Raising a lower bound with cutting planes, one fixed square at a time: one C–O σ bond and two lone pairs of acrylamide with its C3–O bond stretched to 2.00 Å

Acrylamide (C₃H₅NO, SMILES C=CC(N)=O, with its heavy atoms numbered from the left), with its C3–O bond stretched from 1.21 to 2.00 Å. We keep 6 electrons in 4 atom-centred combinations of RHF/6-31G orbitals, and freeze the other 32. They are 1 = s(O), 2 = sp(C3→O), 3 = p(O→C3), 4 = p(O).

Let a_p and b_p remove an up and a down electron from orbital p, and E_pq = a_p†a_q + b_p†b_q. Then H = Σ h_pq E_pq + ½ Σ (pq|rs) (E_pq E_rs − δ_qr E_ps) is defined by these rounded integrals, with h_pq = h_qp and (pq|rs) = (qp|rs) = (rs|pq). Any others are set to zero. That can drop small repulsion integrals, apart from their mean field, which we add to h. With that and the rounding, this H is only a model of the active space. Energies are in millihartree.
h11 = −3982, h22 = −2304, h33 = −3395, h44 = −3288, h12 = −112, h13 = −182, h23 = −85
(11|11) = 795, (11|22) = 314, (11|33) = 763, (11|44) = 748, (22|22) = 713, (22|33) = 352, (22|44) = 315, (33|33) = 811, (33|44) = 707, (44|44) = 764
(12|12) = 3, (13|13) = 149, (14|14) = 151, (23|23) = 8, (24|24) = 2, (34|34) = 41
(11|12) = 11, (11|13) = −15, (11|23) = −28, (22|12) = −19, (22|13) = 59, (22|23) = 7, (33|12) = 8, (33|13) = 38, (33|23) = −25, (44|12) = 8, (44|13) = 16, (44|23) = −22
(12|13) = −11, (13|23) = 10, (14|24) = 4, (14|34) = 14

E₀ is the lowest energy of this finite-basis H for 6 electrons with total spin 0. ⟨H⟩ is linear in the moments γ_pq = ⟨E_pq⟩ and Γ(pq|rs) = ⟨E_pq E_rs⟩ − δ_qr γ_ps, the spin-free one- and two-electron reduced density matrices (RDMs). As H is real, we can take the state to be real, with γ_pq = γ_qp and Γ(pq|rs) = Γ(rs|pq) = Γ(qp|sr). Minimizing ⟨H⟩ over all values of the moments that meet a chosen set of necessary conditions is a semidefinite program, and gives a lower bound (the variational 2-RDM method, or bootstrap).

Our operators are the excitations E_pq, the triplet excitations M_pq = √6 b_p†a_q, the singlet pairs S_pq = b_q a_p + b_p a_q, the triplet pairs T_pq = √6 a_q a_p, the hole pairs S† and T†, and c_p = √2 a_p and c†. The square roots only clear fractions. Averaging a state over all directions of its spin leaves γ and Γ unchanged, so we always do so, for trial states too. Then γ and Γ determine the averages of our operators' products. Normal ordering gives
⟨S_pq†S_rs⟩ = Γ(pr|qs) + Γ(ps|qr)
⟨T_pq†T_rs⟩ = Γ(pr|qs) − Γ(ps|qr)
For holes, add 2δ_pq w_rs + 2δ_rs w_pq − δ_ps w_rq − δ_rq w_ps to each Γ(pq|rs), where w = δ − γ.

The N-representability conditions that we impose are:
- Sum rules, two for the number of electrons and one for the total spin: Σ γ_pp = 6, Σ_r Γ(pq|rr) = 5γ_pq and Σ_r Γ(pr|rq) = −γ_pq.
- Box bounds: 0 ≤ γ_pp ≤ 2, 0 ≤ Γ(pp|qq) ≤ 4, and any other γ is within ±1 and Γ within ±2.
- ⟨A†A⟩ ≥ 0 for each single operator A above.
- The square O†O has ⟨O†O⟩ ≥ 0 for every real combination O of the operators in a chosen basis, so that their moment matrix ⟨A†B⟩ is positive semidefinite. It has a block for each type of operator, and the constant 1 counts as type E. Complete blocks give the P (S, T), Q (S†, T†) and G (E, M) conditions. With only two holes, Q alone would already be exact.

This H is small enough to diagonalize, so we do that first. To make a trial state, we take the main kets of the exact lowest state, and optimize and round their amplitudes. This trial state, which we don't normalize, gives an upper bound. In its kets, pq creates the singlet pair a_p†b_q† + a_q†b_p†, and pp creates a_p†b_p†.
ψ = 100|11 22 44⟩ + 72|11 23 44⟩ + 23|11 33 44⟩ − 10|11 22 33⟩ − 10|22 33 44⟩ − 4|12 33 44⟩ − 2|13 22 44⟩
Its energy is U ≈ −11933.412, and its correlation energy, counted from the determinant of its most occupied natural orbitals, is 31. The orbitals hold 1.99, 1.46, 0.56 and 1.99 electrons. By the gap we mean U minus the lower bound, and by a gain or loss a rise or fall of the lower bound. We also solve with complete blocks beforehand, and use that bound and E₀ to judge our progress and decide when to stop.

We start with these operators in the basis:
Complete blocks: E, M
The bound is then −11958.39.

Instead of enlarging the basis, we now add cutting planes: single conditions ⟨O†O⟩ ≥ 0, in which O has up to 4 terms with fixed coefficients. The most violated cut on a few operators is the lowest eigenvector of their moment matrix at the minimizer. We also try 1 − θ times that matrix plus θ times the trial state's, which favours an O that nearly annihilates ψ. The eigenvectors are scaled and rounded to integers.

If the square averages to −v at the minimizer and to s in ψ, then moving the minimizer a fraction v/(v + s) of the way to ψ satisfies the cut. So its gain has the ceiling gap × v/(v + s). At each step we search all the operators, in the basis or not, for small sets that give a violated cut, and shortlist up to ten by cheap estimates that use ψ. We make their cuts for θ = 0, 0.5, 0.8 and 0.95, and discard any that the minimizer satisfies. We try the rest by solving again, and keep the best. Those that we show or work through are picked afterwards: the winner, and a random sample that favours cuts from the same set. Choices are made before rounding, and ties or very near ties are broken arbitrarily. Gains, losses and computed bounds follow from the rounded gaps, so a very small gain or loss shows as zero. Moments, matrix entries, weights and other diagnostics are each rounded from unrounded values, so they can disagree in the last digits, or show as zero when small. Numbers are computed in floating point unless they are called proved. Proved bounds are rounded outwards, and the windows between them come from the printed numbers, as do percentages. By the minimizer we mean the optimal moments, taken near their analytic centre if they aren't unique.

The dual solution is a certificate: it writes ⟨H⟩ as the bound plus nonnegative terms, such as weighted squares. A term's slack is its value in ψ, so the slacks add up to the gap and show where the bound, or ψ, falls short. In a tight certificate, an operator's square can therefore have a large weight only if the operator nearly annihilates ψ. A certificate's split into squares isn't unique, so squares that we quote in different places can come from different splits.

Step 1. The gap is 24.98. We try 13 cuts, and show 8.
Terms with most slack, taking at most one from each block: the square of E22 + 0.32 E32 − 0.3 E23 − 1.45 + … with weight 316 has 7; the square of S22† with weight 47 has 5.
The minimizer has Γ(34|34) = −0.28 (−0.09 in ψ; coefficient 41 in ⟨H⟩, counting every term with this moment) and Γ(44|44) = 1.84 (1.99 in ψ). For A = S11†, B = S44† and C = S33†,
⟨A†A⟩ = 4 − 4γ11 + 2Γ(11|11) = 0.025
⟨A†B⟩ = 2Γ(14|14) = −0.085, ⟨B†B⟩ = 4 − 4γ44 + 2Γ(44|44) = 0.04
⟨A†C⟩ = 2Γ(13|13) = −0.345, ⟨B†C⟩ = 2Γ(34|34) = −0.555, ⟨C†C⟩ = 4 − 4γ33 + 2Γ(33|33) = 1.59
In ψ, these entries are 0.0189; 0.0189, 0.019; −0.1892, −0.1892, 1.892.
θ | O | ⟨O†O⟩ | in ψ | ceiling | gain
0 | 2A + 2B + C | −2.4 | 0.68 | 19.5 | 10.06
0.5 | 3A + 3B + C | −4.8 | 0.30 | 23.5 | 13.41
0.8 | 4A + 4B + C | −7.3 | 0.08 | 24.7 | 14.15
0.95 | 5A + 5B + C | −10 | 0 | 25.0 | 13.17
0 | 3 S44† + 2 S11† + 2 S22† + S33† | −6.3 | 1.7 | 19.7 | 8.51
0.8 | S11† + S22† + S44† | −0.85 | 0.002 | 24.9 | 12.42
0 | 3 S22† + S23† | −1.0 | <0.01 | 25.0 | 15.87
0.95 | 9 S22† − 2 S33† | −5.6 | 0.01 | 24.9 | 13.04
We keep the square of 3 S22† + S23†. To see why S22† and S23† go together, note that S22†|11 33 44⟩ = −S23†|11 23 44⟩. These kets have amplitudes 23 and 72 in ψ, so they cancel in S22† + 0.32 S23†. Its square averages to less than 0.0001 in ψ, against 0.10 for S22† alone.

Step 2. The gap is 9.11. We try 10 cuts, and show 4.
Slack in each block or other part of the certificate, leaving out any that rounds to zero: E 4.5, M 4.6.
The minimizer has Γ(24|24) = −0.11 (−0.02 in ψ; coefficient 2 in ⟨H⟩) and Γ(14|14) = −0.03 (0.01 in ψ; coefficient 151 in ⟨H⟩). For A = S11†, B = S22† and C = S44†,
⟨A†A⟩ = 4 − 4γ11 + 2Γ(11|11) = 0.03
⟨A†B⟩ = 2Γ(12|12) = −0.09, ⟨B†B⟩ = 4 − 4γ22 + 2Γ(22|22) = 0.07
⟨A†C⟩ = 2Γ(14|14) = −0.06, ⟨B†C⟩ = 2Γ(24|24) = −0.22, ⟨C†C⟩ = 4 − 4γ44 + 2Γ(44|44) = 0.10
In ψ, these entries are 0.02; −0.044, 0.10; 0.019, −0.044, 0.02.
θ | O | ⟨O†O⟩ | in ψ | ceiling | gain
0 | A + B + C | −0.54 | 0.002 | 9.1 | 3.83
0.95 | 10 S11† + S33† | −1.7 | 0 | 9.1 | 2.33
0.8 | 3 S44† + 2 S22† | −1.5 | 0.05 | 8.8 | 1.27
0.8 | T12† − T13† | −0.047 | 0 | 9.1 | 1.84
We keep the square of S11† + S22† + S44†. Since S44† puts an electron into the nearly full p(O), it nearly annihilates ψ, and its square averages to only 0.019 there.

Step 3. The gap is 5.28. We try 14 cuts, and show 5.
The minimizer has Γ(13|13) = −0.14 (−0.09 in ψ; coefficient 149 in ⟨H⟩) and Γ(34|34) = −0.14 (−0.09 in ψ; coefficient 41 in ⟨H⟩). For A = S11†, B = S23†, C = S33† and D = S44†,
⟨A†A⟩ = 4 − 4γ11 + 2Γ(11|11) = 0.023
⟨A†B⟩ = 2Γ(12|13) = 0.164, ⟨B†B⟩ = 2 − γ22 − γ33 + Γ(22|33) + Γ(23|32) = 1.00
⟨A†C⟩ = 2Γ(13|13) = −0.275, ⟨B†C⟩ = −2γ23 + 2Γ(23|33) = −1.345, ⟨C†C⟩ = 4 − 4γ33 + 2Γ(33|33) = 1.81
⟨A†D⟩ = 2Γ(14|14) = −0.027, ⟨B†D⟩ = 2Γ(24|34) = 0.137, ⟨C†D⟩ = 2Γ(34|34) = −0.272, ⟨D†D⟩ = 4 − 4γ44 + 2Γ(44|44) = 0.07
In ψ, these entries are 0.02; 0.136, 0.98; −0.19, −1.36, 1.89; 0.019, 0.136, −0.19, 0.02.
θ | O | ⟨O†O⟩ | in ψ | ceiling | gain
0 | A + B + C + D | −0.33 | 0.012 | 5.1 | 2.05
0.5 | 3A + 2B + 2C + 2D | −1.8 | 0.01 | 5.3 | 3.23
0.95 | 5A + 4D + 3B + 3C | −4.9 | 0.01 | 5.3 | 2.92
0.8 | 6 S11† + 4 S44† + S33† | −3.0 | 0 | 5.3 | 3.18
0.95 | T12† − T13† | −0.037 | 0 | 5.3 | 1.99
We keep the square of 3 S11† + 2 S23† + 2 S33† + 2 S44†. The operator S33† + 1.7 S23† puts an electron into the bonding combination of p(O→C3) and sp(C3→O), φ3 + 1.7φ2 (where φ_p is orbital p), which already holds 1.96 electrons. So its square averages to only 0.095 in ψ, against 1.9 for S33† alone.

Step 4. The gap is 2.046. We try 16 cuts, and show 8.
Terms with most slack: the square of E13 + 0.26 E22 + 0.14 E12 − 0.45 + … with weight 389 has 0.8; the square of M13 + 0.28 M22 + 0.17 M32 − 0.14 M12 + … with weight 54 has 0.31.
The minimizer has Γ(13|13) = −0.123 (−0.095 in ψ; coefficient 149 in ⟨H⟩). For A = S11† and B = S33†,
⟨A†A⟩ = 4 − 4γ11 + 2Γ(11|11) = 0.01875
⟨A†B⟩ = 2Γ(13|13) = −0.2465, ⟨B†B⟩ = 4 − 4γ33 + 2Γ(33|33) = 1.907
In ψ, these entries are 0.0189; −0.189, 1.89.
θ | O | ⟨O†O⟩ | in ψ | ceiling | gain
0 | 7A + B | −0.63 | 0.17 | 1.61 | 0.699
0.5 | 8A + B | −0.84 | 0.076 | 1.88 | 1.076
0.8 | 9A + B | −1.0 | 0.02 | 2.01 | 1.367
0.95 | 10A + B | −1.1 | 0 | 2.05 | 1.519
0.8 | 3 S13† + S44† | −0.11 | 0.003 | 1.99 | 0.495
0.8 | 3 S23† + 2 S33† − 2 S44† | −0.41 | 0.003 | 2.03 | 1.070
0.95 | T14† − T24† − T34† | −0.061 | 0 | 2.05 | 1.092
0.95 | T24† + T34† | −0.023 | 0 | 2.05 | 0.977
We keep the square of 10 S11† + S33†. Note that S11†|22 33 44⟩ = S33†|11 22 44⟩. These kets have amplitudes −10 and 100 in ψ, so they cancel in S11† + 0.1 S33†. Its square averages to 0 in ψ, against 0.019 for S11† alone.

Step 5. The gap is 0.527. We try 9 cuts, and show 5.
Terms with most slack: the square of M14 + 0.83 M42 − 0.7 M41 + 0.6 M24 + … with weight 3.3 has 0.20; the square of E13 + 0.48 E22 − 0.27 E21 − 0.78 + … with weight 170 has 0.13.
The minimizer has Γ(14|14) = −0.002 (0.009 in ψ; coefficient 151 in ⟨H⟩) and Γ(14|34) = −0.007 (−0.002 in ψ; coefficient 28 in ⟨H⟩). For A = S11†, B = S44†, C = S13† and D = S23†,
⟨A†A⟩ = 4 − 4γ11 + 2Γ(11|11) = 0.016
⟨A†B⟩ = 2Γ(14|14) = −0.004, ⟨B†B⟩ = 4 − 4γ44 + 2Γ(44|44) = 0.016
⟨A†C⟩ = −2γ13 + 2Γ(11|13) = −0.0033, ⟨B†C⟩ = 2Γ(14|34) = −0.013, ⟨C†C⟩ = 2 − γ11 − γ33 + Γ(11|33) + Γ(13|31) = 0.001
⟨A†D⟩ = 2Γ(12|13) = 0.125, ⟨B†D⟩ = 2Γ(24|34) = 0.093, ⟨C†D⟩ = −γ12 + Γ(12|33) + Γ(13|32) = −0.024, ⟨D†D⟩ = 2 − γ22 − γ33 + Γ(22|33) + Γ(23|32) = 0.97
In ψ, these entries are 0.019; 0.0189, 0.019; −0.0038, −0.0038, 0.0008; 0.1363, 0.136, −0.027, 0.98.
θ | O | ⟨O†O⟩ | in ψ | ceiling | gain
0 | 4A + 4B + 3C − D | −0.63 | 0.001 | 0.53 | 0.352
0.8 | 9 S11† + 7 S44† − 2 S23† | −1.7 | 0.05 | 0.51 | 0.215
0.95 | 5 S13† + S44† | −0.084 | 0 | 0.53 | 0.086
0.8 | T12† − T23† | −0.010 | 0 | 0.53 | 0.125
0 | T14† − T34† | −0.010 | 0 | 0.53 | 0.125
We keep the square of 4 S11† + 4 S44† + 3 S13† − S23†. Note that S11†|22 33 44⟩ = −S23†|11 23 44⟩. These kets have amplitudes −10 and 72 in ψ, so they cancel in S11† − 0.14 S23†. Its square averages to less than 0.00001 in ψ, against 0.019 for S11† alone.

Step 6. The gap is 0.175. We try 7 cuts, and show 3.
Slack by part: E 0.100, M 0.025, cuts 0.050.
Terms with most slack: the square of E13 + 0.31 E22 − 0.21 E21 − 0.6 + … with weight 130 has 0.075; the square of S22† + 0.33 S23† with weight 150 has 0.028.
The minimizer has γ22 = 1.464 (1.458 in ψ) and Γ(12|23) = −0.030 (−0.037 in ψ; coefficient 0 in ⟨H⟩). For A = T12† and B = T23†,
⟨A†A⟩ = 6 − 3γ11 − 3γ22 + Γ(11|22) − Γ(12|21) = 0
⟨A†B⟩ = 3γ13 + Γ(12|23) − Γ(13|22) = 0.00314, ⟨B†B⟩ = 6 − 3γ22 − 3γ33 + Γ(22|33) − Γ(23|32) = 0
In ψ, these entries are 0; 0, 0.
θ | O | ⟨O†O⟩ | in ψ | ceiling | gain
0 | A − B | −0.0063 | 0 | 0.175 | 0.055
0.5 | 2 T14† − T24† − T34† | −0.022 | 0 | 0.175 | 0.044
0 | T14† − T34† | −0.0063 | 0 | 0.175 | 0.055
We keep the square of T12† − T23†. Since T12† puts an electron into the nearly full s(O), it nearly annihilates ψ, and its square averages to about 0 there.

Step 7. The gap is 0.120. We try 18 cuts, and show 8.
The minimizer has Γ(14|14) = 0.006 (0.009 in ψ; coefficient 151 in ⟨H⟩). For A = S11†, B = S44† and C = S33†,
⟨A†A⟩ = 4 − 4γ11 + 2Γ(11|11) = 0.0141
⟨A†B⟩ = 2Γ(14|14) = 0.01124, ⟨B†B⟩ = 4 − 4γ44 + 2Γ(44|44) = 0.01294
⟨A†C⟩ = 2Γ(13|13) = −0.1666, ⟨B†C⟩ = 2Γ(34|34) = −0.15617, ⟨C†C⟩ = 4 − 4γ33 + 2Γ(33|33) = 1.922
In ψ, these entries are 0.01892; 0.01892, 0.01892; −0.1892, −0.1892, 1.892.
θ | O | ⟨O†O⟩ | in ψ | ceiling | gain
0 | 12A + 11B + 2C | −0.62 | 0.17 | 0.094 | 0.044
0.5 | 6A + 5B + C | −0.13 | 0.019 | 0.105 | 0.058
0.8 | 17A + 14B + 3C | −0.85 | 0.019 | 0.117 | 0.071
0.95 | 11A + 9B + 2C | −0.28 | 0 | 0.120 | 0.043
0.95 | 24 S44† + 22 S11† − 20 S13† + 5 S33† | −3.0 | 0 | 0.120 | 0.028
0 | 5 S11† + 4 S44† − S23† | −0.077 | 0.061 | 0.067 | 0.017
0.5 | 21 S11† + 2 S33† | −0.088 | 0.019 | 0.099 | 0.030
0.95 | 25 S22† + 8 S23† | −0.15 | <0.001 | 0.120 | 0.012
We keep the square of 17 S11† + 14 S44† + 3 S33†. Note that S44†|11 22 33⟩ = S33†|11 22 44⟩. These kets have amplitudes −10 and 100 in ψ, so they cancel in S44† + 0.1 S33†. Its square averages to 0 in ψ, against 0.019 for S44† alone.

With 7 cuts, the bound is −11933.461 and the gap is 0.049. We stop here, because the gap meets our target of 0.073. We did try 12 more cuts, which would have gained up to 0.011, but we leave them out. These are the cuts' weights in the final certificate, and what each is now worth:
step | gain when added | weight now | loss if removed now
1 | 15.87 | 16 | 4.91
2 | 3.83 | 0.26 | 0.002
3 | 3.23 | 0 | 0.000
4 | 1.519 | 2.6 | 1.578
5 | 0.352 | 0 | 0.000
6 | 0.055 | 28 | 0.117
7 | 0.071 | 0.23 | 0.071
Putting the cuts' terms into the basis instead (8 more operators), so that the solver can choose the coefficients, leaves a gap of 0.018.

Completing every block, which gives all of P, Q and G, would leave a gap of 0.018. Adding the T1 and T2 conditions as well, ⟨O†O + OO†⟩ ≥ 0 for every cubic O, would leave 0.018.

The sum-of-squares certificate for the conditions that we chose, rounded to rational numbers and verified in exact arithmetic, proves E₀ ≥ −11933.462.

With the trial state, we have proved −11933.462 ≤ E₀ ≤ −11933.412, a window of 0.050, or 0.16% of ψ's correlation energy. Our earlier diagonalization gave E₀ ≈ −11933.430, so the lower bound is off by 0.032 and the upper by 0.018.